Raising a lower bound with T1 and T2 operators, a few at a time: 8 electrons in 6 orbitals of cis-diazene

cis-diazene (H₂N₂, SMILES [H]/N=N\[H], with its heavy atoms numbered from the left). Bond lengths in Å: N2–N3 1.20; N3–H4 1.04. We keep 8 electrons in 6 atom-centred combinations of RHF/cc-pVDZ orbitals, and freeze the other 8. They are 1 = sp(N3→H4), 2 = s(H4), 3 = sp(N2), 4 = sp(N3), 5 = p(N2), 6 = p(N3).

Let a_p and b_p remove an up and a down electron from orbital p, and E_pq = a_p†a_q + b_p†b_q. Then H = Σ h_pq E_pq + ½ Σ (pq|rs) (E_pq E_rs − δ_qr E_ps) is defined by these rounded integrals, with h_pq = h_qp and (pq|rs) = (qp|rs) = (rs|pq). Any others are set to zero. That can drop small repulsion integrals, apart from their mean field, which we add to h. With that and the rounding, this H is only a model of the active space. Energies are in millihartree.
h11 = −4195, h22 = −2786, h33 = −3457, h44 = −3912, h55 = −3404, h66 = −3883, h12 = −385, h13 = 88, h14 = −116, h23 = −9, h24 = −143, h34 = −57, h56 = −91
(11|11) = 957, (11|22) = 524, (11|33) = 321, (11|44) = 652, (11|55) = 364, (11|66) = 717, (22|22) = 773, (22|33) = 224, (22|44) = 368, (22|55) = 253, (22|66) = 401, (33|33) = 794, (33|44) = 314, (33|55) = 649, (33|66) = 338, (44|44) = 778, (44|55) = 339, (44|66) = 644, (55|55) = 726, (55|66) = 385, (66|66) = 726
(12|12) = 18, (13|13) = 3, (14|14) = 54, (15|15) = 2, (16|16) = 70, (24|24) = 9, (26|26) = 5, (34|34) = 2, (35|35) = 77, (36|36) = 2, (45|45) = 2, (46|46) = 77, (56|56) = 7
(11|12) = 5, (11|13) = 15, (11|14) = 45, (11|23) = −9, (11|24) = 3, (11|34) = 9, (11|56) = −19, (22|12) = 36, (22|13) = 5, (22|14) = 31, (22|23) = −11, (22|24) = −36, (22|34) = 7, (22|56) = −4, (33|12) = −6, (33|14) = −25, (33|23) = 4, (33|24) = 9, (33|34) = −7, (33|56) = −19, (44|12) = −22, (44|13) = 11, (44|14) = 15, (44|23) = −5, (44|24) = 30, (44|34) = −6, (44|56) = −19, (55|12) = −4, (55|13) = −5, (55|14) = −23, (55|24) = 6, (55|56) = −13, (66|12) = −13, (66|13) = 6, (66|14) = 17, (66|23) = −6, (66|24) = 16, (66|56) = −13
(12|14) = 6, (12|24) = −4, (12|34) = 2, (13|14) = 6, (13|56) = −3, (14|24) = −7, (14|34) = 2, (14|56) = −6, (15|16) = −6, (15|35) = −4, (15|46) = −6, (16|25) = 2, (16|26) = 3, (16|35) = 2, (16|36) = −2, (16|45) = −6, (16|46) = 35, (24|34) = −2, (25|35) = 3, (26|35) = 2, (26|46) = 6, (35|36) = −8, (35|45) = −5, (35|46) = 8, (36|46) = −3, (45|46) = −8

E₀ is the lowest energy of this finite-basis H for 8 electrons with total spin 0. ⟨H⟩ is linear in the moments γ_pq = ⟨E_pq⟩ and Γ(pq|rs) = ⟨E_pq E_rs⟩ − δ_qr γ_ps, the spin-free one- and two-electron reduced density matrices (RDMs). As H is real, we can take the state to be real, with γ_pq = γ_qp and Γ(pq|rs) = Γ(rs|pq) = Γ(qp|sr). Minimizing ⟨H⟩ over all values of the moments that meet a chosen set of necessary conditions is a semidefinite program, and gives a lower bound (the variational 2-RDM method, or bootstrap).

Our operators are the excitations E_pq, the triplet excitations M_pq = √6 b_p†a_q, the singlet pairs S_pq = b_q a_p + b_p a_q, the triplet pairs T_pq = √6 a_q a_p, the hole pairs S† and T†, and c_p = √2 a_p and c†. The square roots only clear fractions. Averaging a state over all directions of its spin leaves γ and Γ unchanged, so we always do so, for trial states too. Then γ and Γ determine the averages of our operators' products, through ⟨a_p†a_q⟩ = γ_pq/2, ⟨a_p†b_r†b_s a_q⟩ = [2Γ(pq|rs) + Γ(ps|rq)]/6 and ⟨a_p†a_r†a_s a_q⟩ = [Γ(pq|rs) − Γ(ps|rq)]/6, and the same with a and b exchanged.

The N-representability conditions that we impose are:
- Sum rules, two for the number of electrons and one for the total spin: Σ γ_pp = 8, Σ_r Γ(pq|rr) = 7γ_pq and Σ_r Γ(pr|rq) = −2γ_pq.
- The square O†O has ⟨O†O⟩ ≥ 0 for every real combination O of the operators in a chosen basis, so that their moment matrix ⟨A†B⟩ is positive semidefinite. It has a block for each type of operator, and the constant 1 counts as type E. Complete blocks give the P (S, T), Q (S†, T†) and G (E, M) conditions.

For a cubic operator O, the three-body terms cancel in the anticommutator {O†, O} = O†O + OO†, which we take as its square. So ⟨{O†, O}⟩ ≥ 0 is one more condition on the same moments (Erdahl). Cubic operators in the basis get blocks of their own, with entries ⟨{A†, B}⟩. The blocks Ec and Ma hold the products E_pq c_r (spin 1/2) and M_pq a_r (spin 3/2), and if complete they give the T2 condition. Sc and Ta hold S_pq c_r (spin 1/2) and T_pq a_r (spin 3/2), and give T1. Not all are independent, as S_pq c_r + S_qr c_p + S_rp c_q = 0.

This H is small enough to diagonalize, so we do that first. To make a trial state, we take the main kets of the exact lowest state, and optimize and round their amplitudes. This trial state, which we don't normalize, gives an upper bound. In its kets, pq creates the singlet pair a_p†b_q† + a_q†b_p†, and pp creates a_p†b_p†.
ψ = 500|11 33 44 56⟩ + 494|12 33 44 56⟩ + 356|11 33 44 55⟩ + 323|12 33 44 66⟩ + 308|22 33 44 56⟩ + 306|11 33 44 66⟩ + 304|12 33 44 55⟩ + 230|22 33 44 66⟩ + 171|22 33 44 55⟩ + 97|11 23 44 56⟩ + 90|11 23 44 55⟩ − 71|13 22 44 56⟩ − 56|13 22 44 55⟩ + 46|11 23 44 66⟩ − 36|13 22 44 66⟩ − 33|11 33 55 66⟩ − 33|12 44 55 66⟩ − 30|11 44 55 66⟩ − 29|12 33 55 66⟩ + 25|16 25 33 44⟩ − 25|22 44 55 66⟩ − 19|11 22 33 56⟩ − 19|14 22 33 56⟩ − 17|12 34 55 66⟩ − 16|11 34 55 66⟩ − 16|22 33 55 66⟩ − 16|33 44 55 66⟩ + 13|11 22 44 55⟩ − 12|11 22 33 66⟩ + 12|11 25 33 46⟩ − 12|22 34 55 66⟩ − 11|11 22 33 55⟩ + 11|11 22 44 56⟩ − 11|14 22 33 66⟩ − 9|11 23 55 66⟩ − 9|11 24 33 55⟩ − 8|14 22 33 55⟩ + 7|14 33 55 66⟩ − 7|15 22 33 46⟩ + 7|24 33 55 66⟩ − 6|11 22 33 44⟩ + 6|13 22 55 66⟩ − 6|16 22 35 44⟩ − 5|11 22 34 56⟩ − 4|11 22 34 55⟩ + 4|11 22 44 66⟩ + 4|14 22 55 66⟩ − 3|11 24 55 66⟩ + 3|11 26 35 44⟩
Its energy is U ≈ −17718.314, and its correlation energy, counted from the determinant of its most occupied natural orbitals, is 63. The orbitals hold 1.21, 0.83, 1.96, 1.99, 1.00 and 1.00 electrons, each rounded separately. By the gap we mean U minus the lower bound, and by a gain or loss a rise or fall of the lower bound. We also use E₀ to judge our progress and decide when to stop.

We start with every linear and quadratic operator in the basis. The bound is then −17721.303.

At each step we look for single operators or small groups that would rule out the current minimizer, and shortlist them, mainly by cheap estimates that use ψ. We try each candidate by solving again, and keep the one that raises the bound most per operator. Those that we show or work through are picked afterwards: the winner, and a sample that favours large gains and violations. Choices are made before rounding, and ties or very near ties are broken arbitrarily. Gains, losses and computed bounds follow from the rounded gaps, so a very small gain or loss shows as zero. Moments, matrix entries, weights and other diagnostics are each rounded from unrounded values, so they can disagree in the last digits, or show as zero when small. Numbers are computed in floating point unless they are called proved. Proved bounds are rounded outwards, and the windows between them come from the printed numbers, as do percentages. By the minimizer we mean the optimal moments, taken near their analytic centre if they aren't unique.

The dual solution is a certificate: it writes ⟨H⟩ as the bound plus nonnegative terms, such as weighted squares. A term's slack is its value in ψ, so the slacks add up to the gap and show where the bound, or ψ, falls short. In a tight certificate, an operator's square can therefore have a large weight only if the operator nearly annihilates ψ. A certificate's split into squares isn't unique, so squares that we quote in different places can come from different splits.

Step 1. The gap is 2.989. We try 14 candidates, and show 5.
Terms with most slack, taking at most one from each block: the square of E61 − 0.89 E25 − 0.84 E45 + 0.78 E52 + … with weight 22 has 0.8; the square of T12† + 0.54 T56† − 0.21 T13† − 0.2 T14† + … with weight 74 has 0.30; the square of M33 + 0.98 M22 + 0.91 M11 + 0.74 M66 + … with weight 49 has 0.21.
The off-diagonal moments that lower the minimizer's energy most, relative to ψ, are Γ(16|61) = −0.649 (−0.623 in ψ; coefficient 70 in ⟨H⟩, counting every term with this moment), Γ(46|46) = −0.034 (−0.028 in ψ; coefficient 77 in ⟨H⟩) and γ14 = −0.0039 (−0.0053 in ψ; coefficient −232 in ⟨H⟩).
Gains from some candidates: M11a2, M21a2, M51a5, M61a5 and M62a6 → 0.124; M11a5, M12a6 and M65a6 → 0.047; M22a5 and M65a6 → 0.002; S11c2, S22c1, S22c4, S44c2 and S55c1 → 0.075; S11c5, S15c2, S16c2, S25c1 and S26c1 → 0.004.
A larger group can help where its members can't. So when progress is slow, we may also add many of a block's operators at once, and repeatedly drop those that the certificate needs least. Of the groups along the way that are small enough for one step (never over 14) and keep over 15% of the gain that the pruning starts with, we take the one that gains most per operator. Blocks that are hardly violated or lack fewer than four operators are left out. A dash means that the operators added gain too little to be worth pruning, or that pruning left no such group. In blocks Ec, Ma and Sc the pruning starts from only 64 of the missing operators.
block | lowest eigenvalue if complete | missing operators | gain from all | group left by pruning | its gain | per operator
Ec | −0.016 | 216 | 2.891 | – | – | –
Ma | −0.015 | 90 | 2.494 | M11a2, M12a4, M12a5, M12a6, M21a2, M21a5, M21a6, M22a6, M23a6, M32a6, M52a5, M52a6, M61a5, M61a6 | 0.537 | 0.038
Sc | −0.015 | 90 | 1.375 | – | – | –
We keep M11a2, M12a4, M12a5, M12a6, M21a2, M21a5, M21a6, M22a6, M23a6, M32a6, M52a5, M52a6, M61a5 and M61a6.

In tables, O combines the new operators, and perhaps some already in the basis, so that its square has a negative average at the minimizer.

Steps 2 and 3, showing only what we keep:
step | gap | add | O | ⟨{O†, O}⟩ | in ψ | gain
2 | 2.452 | M31a2 | M31a2 + 0.3 M52a6 + 0.21 M61a6 − 0.2 M61a5 − 0.1 M52a5 | −0.0027 | 0.0059 | 0.171
3 | 2.281 | M62a5 | M31a2 − 0.7 M11a2 + 0.5 M52a6 + 0.5 M62a5 − 0.4 M21a2 | −0.0060 | 0.0054 | 0.079

If a square averages to −v at the minimizer, forcing it up to zero should raise the bound by about kv²/2, where k is its stiffness. A new operator often gains more than that, since it allows other squares too. One extra solve gives the stiffness of every square: 1/k = gᵀ(∇²Φ)⁻¹g, where g is the gradient of that average with respect to the independent moments, and Φ = −μ Σ log det is the interior-point solver's barrier, summed over the blocks and scalar inequalities, at the central path's point with μ = gap/200.

Step 4. The gap is 2.202. We try 44 candidates, and show 6.
Terms with most slack: the square of E55 − 0.56 E22 − 0.52 E11 − 0.41 E56 + … with weight 143 has 0.45; the square of M11 + 0.95 M33 + 0.87 M66 + 0.79 M22 + … with weight 35 has 0.17; the square of M11a2 + 0.76 M21a2 + 0.52 M31a2 − 0.33 M61a5 + … with weight 55 has 0.16.
add | lowest eigenvector of the enlarged matrix | eigenvalue −v | eigenvector's square in ψ | k | kv²/2 | gain
M21a4 | 0.7 M31a2 + 0.5 M52a6 + 0.3 M11a2 + 0.05 M21a4 + … | −0.00046 | 0.0018 | 100000 | 0.011 | 0.026
M25a6, M45a6, M54a6 | 0.7 M45a6 + 0.6 M25a6 + 0.3 M52a6 + 0.2 M11a2 + … | −0.0040 | 0.0050 | 7000 | 0.056 | 0.142
M41a2 | 0.7 M41a2 − 0.5 M52a6 − 0.3 M62a5 − 0.2 M31a2 + … | −0.0018 | 0.0029 | 9400 | 0.015 | 0.022
M53a5 | 0.6 M11a2 + 0.5 M31a2 + 0.4 M21a2 + 0.03 M53a5 + … | −0.00036 | 0.0015 | 160000 | 0.010 | 0.026
M63a5 | 0.5 M31a2 + 0.5 M11a2 + 0.4 M21a2 − 0.04 M63a5 + … | −0.00045 | 0.0016 | 120000 | 0.012 | 0.032
M65a6 | 0.6 M65a6 + 0.5 M12a6 + 0.5 M21a6 − 0.2 M22a6 + … | −0.0023 | 0.00080 | 11000 | 0.029 | 0.036
We keep M25a6, M45a6 and M54a6. To see why M45a6 and M54a6 go together, note that M45a6|12 33 55 66⟩ = −M54a6|12 33 44 66⟩. These kets have amplitudes −29 and 323 in ψ, so they cancel in M45a6 − 0.09 M54a6. Its square averages to 0.0048 in ψ, against 0.013 for M45a6 alone.

Step 5. The gap is 2.060. We try 45 candidates, and show 7.
Gains from some candidates: M11a5, M51a2 and M51a3 → 0.053; M15a6 → 0.037; M31a4 → 0.027; M41a2 → 0.024; M42a5 → 0.011; M62a6 → 0.012; M65a6 → 0.024.
We again add many operators at once and prune them. In blocks Ec, Ma and Sc the pruning starts from only 64 of the missing operators.
block | lowest eigenvalue if complete | missing operators | gain from all | group left by pruning | its gain | per operator
Ec | −0.012 | 216 | 1.962 | – | – | –
Ma | −0.015 | 71 | 1.565 | M11a3, M12a3, M15a6, M35a6, M41a2, M63a5 | 0.274 | 0.046
Sc | −0.016 | 90 | 0.694 | S11c2, S11c3, S12c3, S14c2, S22c1, S22c4, S44c2 | 0.120 | 0.017
We keep M11a3, M12a3, M15a6, M35a6, M41a2 and M63a5.

Step 6. The gap is 1.786. We try 31 candidates, and show 8.
The minimizer has Γ(15|51) = −0.586 (−0.591 in ψ; coefficient 2 in ⟨H⟩). For A = M51a2, B = M52a3, C = M22a6 and D = M21a5,
⟨{A†, A}⟩ = 3γ55 + Γ(11|22) − 2Γ(11|55) − Γ(12|21) − Γ(15|51) − 2Γ(22|55) − Γ(25|52) = 0.04093
⟨{A†, B}⟩ = Γ(12|23) − Γ(13|22) + 2Γ(13|55) + Γ(15|53) = 0.2271, ⟨{B†, B}⟩ = 3γ55 + Γ(22|33) − 2Γ(22|55) − Γ(23|32) − Γ(25|52) − 2Γ(33|55) − Γ(35|53) = 1.269
⟨{A†, C}⟩ = Γ(15|26) + 2Γ(16|25) = 0.0282, ⟨{B†, C}⟩ = −2Γ(25|36) − Γ(26|35) = −0.020, ⟨{C†, C}⟩ = 3γ22 − 3Γ(22|22) − Γ(22|66) − 2Γ(26|62) = 1.66
⟨{A†, D}⟩ = −3Γ(25|25) = 0.0122, ⟨{B†, D}⟩ = 0, ⟨{C†, D}⟩ = Γ(12|56) − Γ(16|52) = 1.35, ⟨{D†, D}⟩ = 3γ22 − 2Γ(11|22) + Γ(11|55) − Γ(12|21) − Γ(15|51) − 2Γ(22|55) − Γ(25|52) = 1.37
So O = A − 0.18B − 0.06C + 0.05D has ⟨{O†, O}⟩ = −0.0010, against 0.0037 in ψ.
Adding M51a2 and M52a3 would give the enlarged matrix the lowest eigenvalue −0.0032, whose eigenvector's square has stiffness 5100, which suggests a gain of 0.026. They gain 0.035, and separately they gain 0.002 and 0.000.
Other candidates:
add | eigenvector | −v | in ψ | k | kv²/2 | gain
M21a3 | 0.5 M21a2 − 0.4 M31a2 + 0.4 M45a6 − 0.3 M21a3 + … | −0.0014 | 0.0028 | 22000 | 0.022 | 0.030
M22a4 | 0.6 M41a2 + 0.4 M45a6 − 0.3 M31a2 − 0.2 M22a4 + … | −0.0017 | 0.0021 | 28000 | 0.040 | 0.062
M32a4 | 0.6 M31a2 + 0.4 M52a6 − 0.4 M41a2 − 0.2 M32a4 + … | −0.0010 | 0.0014 | 43000 | 0.022 | 0.031
M33a6, M44a6 | 0.5 M12a6 + 0.4 M21a6 + 0.4 M44a6 + 0.4 M33a6 + … | −0.0017 | 0.0017 | 18000 | 0.026 | 0.041
M51a6 | 0.5 M31a2 − 0.4 M61a5 + 0.4 M21a2 − 0.3 M51a6 + … | −0.0025 | 0.0015 | 13000 | 0.041 | 0.051
M62a6 | 0.5 M62a6 + 0.4 M21a2 + 0.4 M11a2 + 0.3 M52a5 + … | −0.0021 | 0.0023 | 9100 | 0.020 | 0.042
M64a6 | 0.5 M45a6 + 0.4 M52a6 + 0.3 M11a2 + 0.2 M64a6 + … | −0.00067 | 0.0014 | 36000 | 0.008 | 0.032
We keep M22a4, which takes two electrons from s(H4) and sp(N3) and puts one into s(H4). Note that M12a4|22 33 44 56⟩ = −M22a4|12 33 44 56⟩. These kets have amplitudes 308 and 494 in ψ, so they cancel in M12a4 + 0.62 M22a4. Its square averages to 0.015 in ψ, against 0.72 for M12a4 alone.

Step 7. The gap is 1.724. We try 29 candidates, and show 7.
Slack in each block or other part of the certificate, leaving out any that rounds to zero: E 0.56, M 0.14, S 0.10, S† 0.27, T† 0.26, Ma 0.39.
add | eigenvector | −v | in ψ | k | kv²/2 | gain
M21a3 | 0.5 M21a2 + 0.4 M45a6 + 0.4 M25a6 − 0.3 M21a3 + … | −0.0014 | 0.0028 | 26000 | 0.025 | 0.034
M32a3 | 0.5 M11a2 − 0.5 M32a3 − 0.5 M41a2 + 0.4 M35a6 + … | −0.0020 | 0.0013 | 17000 | 0.034 | 0.056
M33a4 | 0.5 M35a6 − 0.4 M11a2 − 0.4 M12a3 − 0.08 M33a4 + … | −0.00066 | 0.0019 | 76000 | 0.017 | 0.024
M51a6 | 0.5 M31a2 − 0.4 M61a5 − 0.3 M51a6 + 0.3 M21a2 + … | −0.0029 | 0.0015 | 13000 | 0.055 | 0.065
M54a5 | 0.6 M41a2 + 0.4 M45a6 + 0.4 M21a2 − 0.1 M54a5 + … | −0.00054 | 0.0021 | 50000 | 0.007 | 0.025
M62a6 | 0.5 M62a6 − 0.3 M52a6 + 0.3 M52a5 + 0.3 M21a2 + … | −0.0023 | 0.0024 | 7300 | 0.019 | 0.038
M64a6 | 0.6 M41a2 + 0.5 M45a6 + 0.3 M52a6 + 0.2 M64a6 + … | −0.0012 | 0.0020 | 31000 | 0.022 | 0.054
We keep M51a6, which takes two electrons from sp(N3→H4) and p(N3) and puts one into p(N2). Note that M51a6|11 33 44 66⟩ = −M61a5|11 33 44 55⟩. These kets have amplitudes 306 and 356 in ψ, so they cancel in M51a6 + 0.86 M61a5. Its square averages to 0.021 in ψ, against 0.82 for M51a6 alone. The new certificate has M51a6 in the square of M31a2 − 0.71 M11a2 − 0.69 M61a5 − 0.52 M51a6 + 0.41 M52a6 + …, with weight 12, and its cross terms with M51a6 supply −5.3 of the coefficient −26 of Γ(12|66) in ⟨H⟩.

Step 8. The gap is 1.659. We try 29 candidates, and show 8.
add | eigenvector | −v | in ψ | k | kv²/2 | gain
M11a4 | 0.5 M11a2 − 0.4 M35a6 − 0.3 M11a3 − 0.07 M11a4 + … | −0.00044 | 0.0020 | 120000 | 0.012 | 0.018
M21a3 | 0.6 M21a2 + 0.3 M25a6 − 0.3 M21a3 + 0.3 M45a6 + … | −0.0018 | 0.0029 | 24000 | 0.039 | 0.049
M23a4 | 0.5 M11a2 − 0.5 M35a6 − 0.4 M11a3 − 0.011 M23a4 + … | −0.00039 | 0.0016 | 170000 | 0.013 | 0.020
M32a3 | 0.5 M11a2 + 0.5 M35a6 − 0.5 M32a3 − 0.4 M41a2 + … | −0.0019 | 0.0011 | 18000 | 0.032 | 0.062
M33a4 | 0.5 M35a6 − 0.5 M11a2 − 0.4 M12a3 − 0.07 M33a4 + … | −0.00049 | 0.0015 | 160000 | 0.019 | 0.025
M53a5 | 0.6 M45a6 + 0.4 M25a6 + 0.3 M41a2 + 0.2 M53a5 + … | −0.00059 | 0.0024 | 27000 | 0.005 | 0.015
M64a6 | 0.6 M45a6 + 0.5 M41a2 + 0.3 M21a2 + 0.2 M64a6 + … | −0.00088 | 0.0016 | 63000 | 0.024 | 0.055
M65a6 | 0.6 M65a6 + 0.5 M12a6 + 0.5 M21a6 − 0.2 M22a6 + … | −0.0021 | 0.00081 | 16000 | 0.035 | 0.038
We keep M32a3, which takes two electrons from s(H4) and sp(N2) and puts one into sp(N2).

Step 9. The gap is 1.597. We try 37 candidates, and show 7.
Terms with most slack: the square of E55 − 0.62 E11 + 0.43 E65 − 0.42 E56 + … with weight 133 has 0.37; the square of M11a2 + 0.97 M45a6 + 0.83 M21a2 − 0.81 M35a6 + … with weight 24 has 0.16.
The minimizer has Γ(15|51) = −0.586 (−0.591 in ψ; coefficient 2 in ⟨H⟩). For A = M51a2, B = M61a2, C = M52a3 and D = M22a6,
⟨{A†, A}⟩ = 3γ55 + Γ(11|22) − 2Γ(11|55) − Γ(12|21) − Γ(15|51) − 2Γ(22|55) − Γ(25|52) = 0.0401
⟨{A†, B}⟩ = 3γ56 − 2Γ(11|56) − Γ(15|61) − 2Γ(22|56) − Γ(25|62) = −0.0486, ⟨{B†, B}⟩ = 3γ66 + Γ(11|22) − 2Γ(11|66) − Γ(12|21) − Γ(16|61) − 2Γ(22|66) − Γ(26|62) = 0.068
⟨{A†, C}⟩ = Γ(12|23) − Γ(13|22) + 2Γ(13|55) + Γ(15|53) = 0.2266, ⟨{B†, C}⟩ = 2Γ(13|56) + Γ(16|53) = −0.2812, ⟨{C†, C}⟩ = 3γ55 + Γ(22|33) − 2Γ(22|55) − Γ(23|32) − Γ(25|52) − 2Γ(33|55) − Γ(35|53) = 1.267
⟨{A†, D}⟩ = Γ(15|26) + 2Γ(16|25) = 0.030, ⟨{B†, D}⟩ = 3Γ(16|26) = −0.01, ⟨{C†, D}⟩ = −2Γ(25|36) − Γ(26|35) = −0.02, ⟨{D†, D}⟩ = 3γ22 − 3Γ(22|22) − Γ(22|66) − 2Γ(26|62) = 1.66
So O = A − 0.3B − 0.24C − 0.02D has ⟨{O†, O}⟩ = −0.0017, against 0.0048 in ψ.
Adding M51a2, M52a3 and M61a2 would give eigenvalue −0.0050 and stiffness 3900, so we expect 0.049. They gain 0.075, and separately they gain 0.001, 0.001 and 0.000.
Other candidates:
add | eigenvector | −v | in ψ | k | kv²/2 | gain
M11a4 | 0.6 M35a6 − 0.3 M12a3 − 0.3 M11a2 + 0.07 M11a4 + … | −0.00043 | 0.0013 | 100000 | 0.009 | 0.019
M21a3 | 0.7 M21a2 − 0.3 M21a3 − 0.3 M12a3 + 0.3 M25a6 + … | −0.0016 | 0.0023 | 24000 | 0.031 | 0.039
M21a4 | 0.6 M35a6 − 0.4 M11a2 − 0.4 M45a6 − 0.06 M21a4 + … | −0.00060 | 0.0010 | 140000 | 0.025 | 0.041
M31a4 | 0.5 M45a6 − 0.4 M41a2 + 0.4 M11a2 − 0.2 M31a4 + … | −0.00042 | 0.0014 | 58000 | 0.005 | 0.014
M64a6 | 0.6 M45a6 + 0.4 M41a2 + 0.3 M21a2 + 0.2 M64a6 + … | −0.00077 | 0.0018 | 69000 | 0.020 | 0.046
M65a6 | 0.6 M12a6 + 0.5 M65a6 + 0.5 M21a6 − 0.2 M22a6 + … | −0.0019 | 0.00084 | 17000 | 0.031 | 0.031
We keep M64a6, which takes two electrons from sp(N3) and p(N3) and puts one into p(N3).

Step 10. The gap is 1.551. We try 29 candidates, and show 7.
The minimizer has Γ(15|51) = −0.587 (−0.591 in ψ; coefficient 2 in ⟨H⟩). For A = M51a2, B = M51a3, C = M12a6 and D = M21a6,
⟨{A†, A}⟩ = 3γ55 + Γ(11|22) − 2Γ(11|55) − Γ(12|21) − Γ(15|51) − 2Γ(22|55) − Γ(25|52) = 0.0400
⟨{A†, B}⟩ = Γ(11|23) − Γ(12|31) − 2Γ(23|55) − Γ(25|53) = 0.2606, ⟨{B†, B}⟩ = 3γ55 + Γ(11|33) − 2Γ(11|55) − Γ(13|31) − Γ(15|51) − 2Γ(33|55) − Γ(35|53) = 1.687
⟨{A†, C}⟩ = 3Γ(15|16) = 0.019, ⟨{B†, C}⟩ = 0, ⟨{C†, C}⟩ = 3γ11 − 2Γ(11|22) − 2Γ(11|66) − Γ(12|21) − Γ(16|61) + Γ(22|66) − Γ(26|62) = 1.37
⟨{A†, D}⟩ = −3Γ(25|26) = −0.001, ⟨{B†, D}⟩ = −2Γ(25|36) − Γ(26|35) = −0.019, ⟨{C†, D}⟩ = −3Γ(12|12) = −1.09, ⟨{D†, D}⟩ = 3γ22 − 2Γ(11|22) + Γ(11|66) − Γ(12|21) − Γ(16|61) − 2Γ(22|66) − Γ(26|62) = 1.21
So O = A − 0.15B − 0.05C − 0.05D has ⟨{O†, O}⟩ = −0.0013, against 0.0050 in ψ.
Adding M51a2 and M51a3 would give eigenvalue −0.0034 and stiffness 5800, so we expect 0.034. They gain 0.043, and separately they gain 0.002 and 0.000.
Other candidates:
add | eigenvector | −v | in ψ | k | kv²/2 | gain
M22a5, M51a2, M51a3 | 0.8 M51a2 − 0.4 M12a6 − 0.4 M21a6 − 0.1 M51a3 + … | −0.0041 | 0.0046 | 4000 | 0.034 | 0.048
M23a4 | 0.6 M35a6 − 0.4 M11a2 + 0.3 M11a3 + 0.013 M23a4 + … | −0.00045 | 0.0013 | 130000 | 0.013 | 0.019
M32a4 | 0.5 M35a6 − 0.5 M31a2 − 0.3 M52a6 + 0.2 M32a4 + … | −0.00087 | 0.00094 | 65000 | 0.025 | 0.038
M51a5 | 0.5 M45a6 − 0.4 M35a6 + 0.3 M41a2 − 0.3 M51a5 + … | −0.00059 | 0.0018 | 49000 | 0.009 | 0.016
M64a5 | 0.4 M35a6 − 0.4 M64a6 − 0.3 M41a2 + 0.3 M64a5 + … | −0.0012 | 0.0015 | 34000 | 0.024 | 0.048
M65a6 | 0.6 M12a6 + 0.5 M65a6 + 0.5 M21a6 − 0.2 M22a6 + … | −0.0018 | 0.00088 | 17000 | 0.028 | 0.030
We keep M64a5, which takes two electrons from sp(N3) and p(N2) and puts one into p(N3). Note that M64a5|12 33 44 55⟩ = M64a6|12 33 44 56⟩. These kets have amplitudes 304 and 494 in ψ, so they cancel in M64a5 − 0.62 M64a6. Its square averages to 0.018 in ψ, against 0.91 for M64a5 alone. The new certificate has M64a5 in the square of M35a6 − 0.77 M41a2 − 0.71 M45a6 − 0.45 M64a6 + 0.33 M64a5 + …, with weight 24, and its cross terms with M64a5 supply −7.2 of the coefficient −38 of Γ(44|56) in ⟨H⟩.

Step 11. The gap is 1.503. We try 29 candidates, and show 9.
The minimizer has Γ(15|51) = −0.586 (−0.591 in ψ; coefficient 2 in ⟨H⟩). For A = M51a2, B = M52a3, C = M22a6 and D = M21a5,
⟨{A†, A}⟩ = 3γ55 + Γ(11|22) − 2Γ(11|55) − Γ(12|21) − Γ(15|51) − 2Γ(22|55) − Γ(25|52) = 0.0400
⟨{A†, B}⟩ = Γ(12|23) − Γ(13|22) + 2Γ(13|55) + Γ(15|53) = 0.2265, ⟨{B†, B}⟩ = 3γ55 + Γ(22|33) − 2Γ(22|55) − Γ(23|32) − Γ(25|52) − 2Γ(33|55) − Γ(35|53) = 1.267
⟨{A†, C}⟩ = Γ(15|26) + 2Γ(16|25) = 0.030, ⟨{B†, C}⟩ = −2Γ(25|36) − Γ(26|35) = −0.018, ⟨{C†, C}⟩ = 3γ22 − 3Γ(22|22) − Γ(22|66) − 2Γ(26|62) = 1.66
⟨{A†, D}⟩ = −3Γ(25|25) = 0.013, ⟨{B†, D}⟩ = 0, ⟨{C†, D}⟩ = Γ(12|56) − Γ(16|52) = 1.35, ⟨{D†, D}⟩ = 3γ22 − 2Γ(11|22) + Γ(11|55) − Γ(12|21) − Γ(15|51) − 2Γ(22|55) − Γ(25|52) = 1.37
So O = A − 0.18B − 0.06C + 0.05D has ⟨{O†, O}⟩ = −0.0019, against 0.0037 in ψ.
Adding M51a2 and M52a3 would give eigenvalue −0.0040 and stiffness 5500, so we expect 0.044. They gain 0.059, and separately they gain 0.003 and 0.000.
Other candidates:
add | eigenvector | −v | in ψ | k | kv²/2 | gain
M21a3 | 0.7 M21a2 − 0.3 M21a3 − 0.3 M12a3 − 0.2 M61a5 + … | −0.0014 | 0.0019 | 24000 | 0.024 | 0.039
M21a4 | 0.6 M35a6 − 0.4 M11a2 − 0.3 M12a3 − 0.07 M21a4 + … | −0.00070 | 0.0012 | 81000 | 0.020 | 0.032
M33a4 | 0.5 M35a6 − 0.4 M11a2 + 0.4 M41a2 − 0.08 M33a4 + … | −0.00058 | 0.0013 | 83000 | 0.014 | 0.020
M41a4 | 0.5 M35a6 − 0.4 M41a4 − 0.3 M52a6 + 0.3 M21a2 + … | −0.00075 | 0.0017 | 57000 | 0.016 | 0.031
M42a4 | 0.5 M41a2 − 0.5 M42a4 − 0.4 M31a2 − 0.2 M32a3 + … | −0.0016 | 0.00080 | 22000 | 0.028 | 0.048
M42a5 | 0.6 M12a6 + 0.5 M21a6 + 0.3 M21a5 + 0.011 M42a5 + … | −0.00021 | 0.0015 | 110000 | 0.002 | 0.008
M62a6 | 0.5 M41a2 + 0.4 M62a6 − 0.3 M31a2 + 0.3 M52a5 + … | −0.0012 | 0.0011 | 32000 | 0.023 | 0.048
M65a6 | 0.6 M12a6 + 0.5 M21a6 + 0.5 M65a6 − 0.2 M22a6 + … | −0.0019 | 0.00089 | 18000 | 0.032 | 0.039
We keep M42a4, which takes two electrons from s(H4) and sp(N3) and puts one into sp(N3).

Step 12. The gap is 1.455. We try 41 candidates, and show 9.
add | eigenvector | −v | in ψ | k | kv²/2 | gain
M13a4 | 0.5 M35a6 − 0.4 M11a2 + 0.3 M11a3 − 0.015 M13a4 + … | −0.00043 | 0.0014 | 91000 | 0.008 | 0.012
M21a3 | 0.7 M21a2 − 0.3 M21a3 + 0.3 M25a6 − 0.3 M12a3 + … | −0.0016 | 0.0020 | 24000 | 0.031 | 0.041
M22a5, M51a2, M51a3 | 0.8 M51a2 − 0.4 M12a6 − 0.4 M21a6 − 0.1 M51a3 + … | −0.0047 | 0.0044 | 4800 | 0.053 | 0.073
M31a3 | 0.5 M41a2 − 0.4 M31a2 + 0.3 M45a6 + 0.3 M31a3 + … | −0.00062 | 0.0011 | 57000 | 0.011 | 0.025
M31a4 | 0.6 M45a6 − 0.4 M35a6 + 0.3 M11a2 − 0.2 M31a4 + … | −0.00029 | 0.0012 | 160000 | 0.007 | 0.016
M51a2, M51a3 | 0.8 M51a2 − 0.4 M12a6 − 0.3 M21a6 − 0.1 M12a5 + … | −0.0041 | 0.0041 | 6600 | 0.055 | 0.064
M51a2, M52a3 | 0.8 M51a2 − 0.4 M12a6 − 0.3 M21a6 − 0.2 M52a3 + … | −0.0044 | 0.0033 | 6300 | 0.061 | 0.074
M51a5 | 0.4 M51a5 − 0.4 M45a6 − 0.3 M41a2 + 0.3 M35a6 + … | −0.0013 | 0.0019 | 34000 | 0.029 | 0.042
M65a6 | 0.6 M12a6 + 0.5 M21a6 + 0.5 M65a6 − 0.2 M22a6 + … | −0.0018 | 0.00090 | 19000 | 0.031 | 0.038
We keep M51a5, which takes two electrons from sp(N3→H4) and p(N2) and puts one into p(N2). Note that M51a5|11 33 44 56⟩ = −M61a6|11 33 44 56⟩. So this ket of ψ is annihilated by M51a5 + M61a6. Its square averages to 0.005 in ψ, against 2.0 for M51a5 alone. The new certificate has M51a5 in the square of M35a6 − 0.75 M41a2 − 0.66 M45a6 + 0.34 M51a5 + …, with weight 28.

Step 13. The gap is 1.413. We try 42 candidates, and show 7.
Gains from some candidates: M21a3 → 0.034; M41a6 → 0.006; M44a6 → 0.021; M51a2 and M52a3 → 0.060; M51a2, M52a3 and M61a2 → 0.083; M53a6 → 0.019; M65a6 → 0.035.
We again add many operators at once and prune them. In blocks Ec and Sc the pruning starts from only 64 of the missing operators.
block | lowest eigenvalue if complete | missing operators | gain from all | group left by pruning | its gain | per operator
Ec | −0.0081 | 216 | 1.315 | – | – | –
Ma | −0.012 | 58 | 0.918 | M11a5, M21a3, M23a5, M31a5, M31a6, M32a4, M42a3, M43a5, M44a5, M51a2, M51a3, M53a6, M61a2 | 0.347 | 0.027
Sc | −0.012 | 90 | 0.379 | S11c2, S11c3, S12c3, S14c2, S22c1, S24c1, S44c1, S55c2, S66c2 | 0.154 | 0.017
We keep M65a6, which takes two electrons from p(N2) and p(N3) and puts one into p(N3).

Steps 14 to 17, showing only what we keep:
step | gap | add | O | ⟨{O†, O}⟩ | in ψ | gain
14 | 1.378 | M51a2, M52a3 | M51a2 − 0.2 M52a3 − 0.16 M21a6 − 0.15 M12a6 + 0.06 M21a5 − 0.04 M32a6 | −0.0027 | 0.0054 | 0.075
15 | 1.303 | M54a5 | (no short one found with round coefficients and a sizeable violation) | – | – | 0.035
16 | 1.268 | M44a6, M51a4, M52a4 | M51a2 + 0.3 M44a6 − 0.18 M52a3 − 0.1 M51a4 + 0.1 M52a4 − 0.02 M22a6 | −0.00083 | 0.0032 | 0.106
17 | 1.162 | M51a3, M61a3 | M51a2 − 0.13 M51a3 − 0.09 M52a3 − 0.08 M51a4 + 0.07 M52a4 − 0.05 M61a3 | −0.00045 | 0.0027 | 0.090

At steps 3 and 6 we also tried adding many operators at once and pruning them, but got no better small group. With 41 operators added, the bound is −17719.386 and the gap is 1.072. We stop here to keep the program small.

To judge what completing one block would gain, we can add up kv²/2 over the negative eigenvectors that it would have at the last minimizer:
block | lowest eigenvalue | Σ kv²/2 | gain
Ec | −0.0055 | 2.0 | 0.974
Ma | −0.0058 | 0.44 | 0.577
Sc | −0.0066 | 0.13 | 0.143
Ta | 0.0009 | 0 | 0.000
Completing every cubic block would leave a gap of 0.096.

A cheaper search takes the candidate with the highest score per operator at each step, without trying the others. Let −v be the lowest eigenvalue that the candidate's block would have at the minimizer, and s the average in ψ of that eigenvector's square. To offset the factors √6, we divide the violations in blocks Ma and Ta by 1.5 before comparing them. From the same start, each score picks up to 14 operators, and stops sooner if it finds no candidate that fits. These are its picks, and the gap after each:
By the violation v: S11c2, S22c1, S24c1 and S44c2 → 2.916; S23c1 → 2.855; S55c2 and S66c2 → 2.794; M11a5, M12a6 and M65a6 → 2.675; S11c4 → 2.634; M55a6 → 2.606; S12c3 and S22c3 → 2.575.
By the relative violation v/(v + s): M11a5, M12a6 and M65a6 → 2.942; M55a6 → 2.919; M51a2, M61a2 and M61a3 → 2.719; M62a3 → 2.630; M52a3 → 2.554; M12a5 → 2.494; M43a5 → 2.377; M22a6 → 2.352; M34a5 → 2.292; M21a6 → 2.232.
By their product v²/(v + s): S11c2, S22c1, S24c1 and S44c2 → 2.916; S23c1 → 2.855; S55c2 and S66c2 → 2.794; M11a5, M12a6 and M65a6 → 2.675; S11c4 → 2.634; M11a6, M21a6 and M22a6 → 2.562.
By the estimate kv²/2, capped at gap × v/(v + s): S11c2, S22c1, S24c1 and S44c2 → 2.916; S23c1 → 2.855; M11a5, M12a6 and M65a6 → 2.735; M11a6, M21a5, M21a6 and M22a6 → 2.615; M13a6 and M22a5 → 2.541.
The search above, which also added many operators at once and pruned them, left 2.452 after 14 operators.

The sum-of-squares certificate for the conditions that we chose, rounded to rational numbers and verified in exact arithmetic, proves E₀ ≥ −17719.386. These are some of its main squares:
weight | operator | slack
70 | M51a2 + 0.25 M44a6 − 0.13 M65a6 − 0.11 M51a3 + … | 0.12
59 | M11a2 + 0.86 M45a6 + 0.53 M21a2 − 0.27 M12a4 + … | 0.07
40 | M41a2 − 0.61 M35a6 − 0.43 M42a4 + 0.39 M54a6 + … | 0.09
20 | M12a6 + 0.85 M21a6 + 0.48 M44a6 + 0.45 M21a5 + … | 0.05
18 | M31a2 + 0.94 M52a6 − 0.78 M61a5 + 0.58 M32a3 + … | 0.08
11 | M35a6 − 0.52 M45a6 − 0.47 M61a5 − 0.46 M15a6 + … | 0.03

With the trial state, we have proved −17719.386 ≤ E₀ ≤ −17718.313, a window of 1.073, or 1.7% of ψ's correlation energy. Our earlier diagonalization gave E₀ ≈ −17718.371, so the lower bound is off by 1.015 and the upper by 0.058.